Ground-state bootstrap of two coupled Kerr oscillators and one linear mode

Bosonic modes a, b and c have, with no cut-off on the number of quanta,
  H = a†²a² − 2a†a + b†²b² − 2b†b + 2c†c − 0.25(a†b† + ab) − 0.25(a†c† + ac).
Bound its lowest eigenvalue E₀ on both sides.

Bounds, including derived ones, are rounded outwards (lower ones down, upper ones up). Widths, growth factors and percentages come from the printed numbers, and keep two significant digits.

H conserves a†a − b†b − c†c. Means are taken in a ground state, averaged over all phase rotations that fix H and complex conjugation, so they are real. The equations of motion are
  [a, H] = 2a†a² − 2a − 0.25b† − 0.25c†
  [b, H] = 2b†b² − 0.25a† − 2b
  [c, H] = −0.25a† + 2c
Stationarity, ⟨[O, H]⟩ = 0, gives
  O = ab: 2⟨a†a²b⟩ + 2⟨b†ab²⟩ − 0.25⟨a†a⟩ − 4⟨ab⟩ − 0.25⟨b†b⟩ − 0.25⟨c†b⟩ − 0.25 = 0
  O = ac: 2⟨a†a²c⟩ − 0.25⟨a†a⟩ − 0.25⟨c†b⟩ − 0.25⟨c†c⟩ − 0.25 = 0
No operator lowers the ground energy, so ⟨O†[H, O]⟩ ≥ 0:
  O = a: −2⟨a†²a²⟩ + 2⟨a†a⟩ + 0.25⟨ab⟩ + 0.25⟨ac⟩ ≥ 0
  O = a†: 2⟨a†²a²⟩ + 2⟨a†a⟩ − 0.25⟨ab⟩ − 0.25⟨ac⟩ − 2 ≥ 0
  O = b: −2⟨b†²b²⟩ + 0.25⟨ab⟩ + 2⟨b†b⟩ ≥ 0
  O = b†: 2⟨b†²b²⟩ − 0.25⟨ab⟩ + 2⟨b†b⟩ − 2 ≥ 0
  O = a†a: 0.25⟨ab⟩ + 0.25⟨ac⟩ ≥ 0
  O = a†b: 2⟨a†²b†a²b⟩ − 2⟨a†b†²ab²⟩ + 0.25⟨a†a²b⟩ + 4⟨a†b†ab⟩ − 0.25⟨b†ab²⟩ − 0.25⟨b†abc⟩ − 2⟨b†²b²⟩ + 0.5⟨ab⟩ ≥ 0

A product of two consecutive integers is nonnegative, so it may be subtracted:
  H − 0.482(a†a − 1)(a†a − 2) − 0.00371(a†a − 2)(a†a − 3) − 0.557(b†b − 1)(b†b − 2) − 0.00361(b†b − 2)(b†b − 3) − 0.00178(a†a + b†b − 2)(a†a + b†b − 3) − 0.00355(a†a + b†b − 3)(a†a + b†b − 4) − 0.00123(a†a + b†b − 4)(a†a + b†b − 5) = 0.50773a†²a² − 0.01312a†b†ab + 0.43283b†²b² − 0.9829a†a − 0.25(a†b† + ab) − 0.25(a†c† + ac) − 0.8333b†b + 2c†c − 2.1998
This equals −4.9 + Σ v†Gv, where the positive pivots of G's Gaussian elimination show that it is a sum of squares:
  v = (ab, b†b, a†a, a†b†, 1), G = [0.062, 0.0553, 0.066, 0, −0.297; 0.0553, 0.43283, −0.05001, −0.0553, −0.645515; 0.066, −0.05001, 0.50773, −0.066, −0.773865; 0, −0.0553, −0.066, 0.0249, 0.1683; −0.297, −0.645515, −0.773865, 0.1683, 2.6431], pivots ≈ 0.062, 0.38, 0.41, 5.1×10⁻⁴, 0.055
    v†Gv = 0.50773a†²a² − 0.01312a†b†ab + 0.43283b†²b² − 1.0151a†a − 0.25(a†b† + ab) − 0.8333b†b + 2.668
  v = (c, a†), G = [2, −0.25; −0.25, 0.0322], pivots ≈ 2.0, 9.5×10⁻⁴
    v†Gv = 0.0322a†a − 0.25(a†c† + ac) + 2c†c + 0.0322
So E₀ ≥ −4.9. With squares only, the optimum has ⟨(b†b − 1)(b†b − 2)⟩ = −0.15, which no whole number of quanta allows. Imposing the sign of such products, near the mean numbers that diagonalization gives for the Kerr modes and their total, closes 35% of its distance from the best upper bound found below.

By themselves, squares O†O with O above weight 2 add nothing, since their leading terms can't cancel. They count in the rows that impose both ⟨O†O⟩ ≥ 0 and ⟨O†[H, O]⟩ ≥ 0, which do not use the products. The weights are 1 for a and b and 2 for c. The table has the least and greatest ⟨H⟩ that the constraints allow, for all O up to a weight, from exactly checked semidefinite duals. The width between them is relative to 2.06, the best upper bound's gain over the best coherent state, whose energy is about −2.567.

constraints | free moments | lower | upper | width | seconds
squares only | 12 | −4.895 | none | — | 0.04
squares and such products | 12 | −4.802 | none | — | 0.06
both, weight 2 | 18 | −4.87 | −1.32 | 1.7 | 0.09
both, weight 3 | 45 | −4.82 | −4.18 | 0.31 | 0.7
both, weight 4 | 88 | −4.628106 | −4.43 | 0.096 | 2
both, weight 5 | 153 | −4.62804763 | −4.62804680 | 4.0×10⁻⁷ | 14

A trial state with 18 oscillator states a mode gives E₀ ≤ −4.62804761. With constraints left out at weight 4, each bound's distance from the opposite end of the best interval, [−4.62804763, −4.62804761], grows by the factor in brackets:

restriction | lower | upper
O above weight 2 only annihilates | −4.87 (×4100) | −1.32 (×17)
O above weight 2 has at most one creation operator | −4.74 (×1900) | −3.70 (×4.7)
no O above weight 2 mixes modes | −4.695 (×1100) | −3.86 (×3.9)
⟨O†O⟩ only to weight 3 | −4.695 (×1100) | −4.37 (×1.3)

With ⟨H⟩ at most the trial state's energy, the constraints bound other means, beside uncertified values.

mean of | certified at weight 4 | an optimum with squares only
a†a | [1.5869, 1.5881] | 1.58
b†b | [1.5616, 1.5691] | 1.58
c†c | [0.02080, 0.02085] | 0.040
a†²a² | [1.2229, 1.2251] | 1.02
a†b† + ab | [2.5629, 2.5642] | 2.09
a†b†ab | [2.753, 2.766] | 2.59

The best coherent state, rounded to a = 1.1, b = 1.1 and c = 0.1, gives E₀ ≤ −2.551. On the Fock states |1, 1, 0⟩, |2, 1, 1⟩, |2, 2, 0⟩, |3, 2, 1⟩, |3, 3, 0⟩,
  H = [−4, −0.25√2, −0.5, 0, 0; −0.25√2, −2, 0, −0.25√6, 0; −0.5, 0, −4, −0.25√3, −0.75; 0, −0.25√6, −0.25√3, 0, 0; 0, 0, −0.75, 0, 0],
and the vector (0.89, 0.15, 1, 0.11, 0.16) gives E₀ ≤ −4.617. The ratio ⟨a†²a²⟩/⟨a†a⟩² is in [0.4848, 0.4865], so the number distribution is narrower than Poisson's. The covariance of a†a and b†b is positive, in [0.261, 0.288].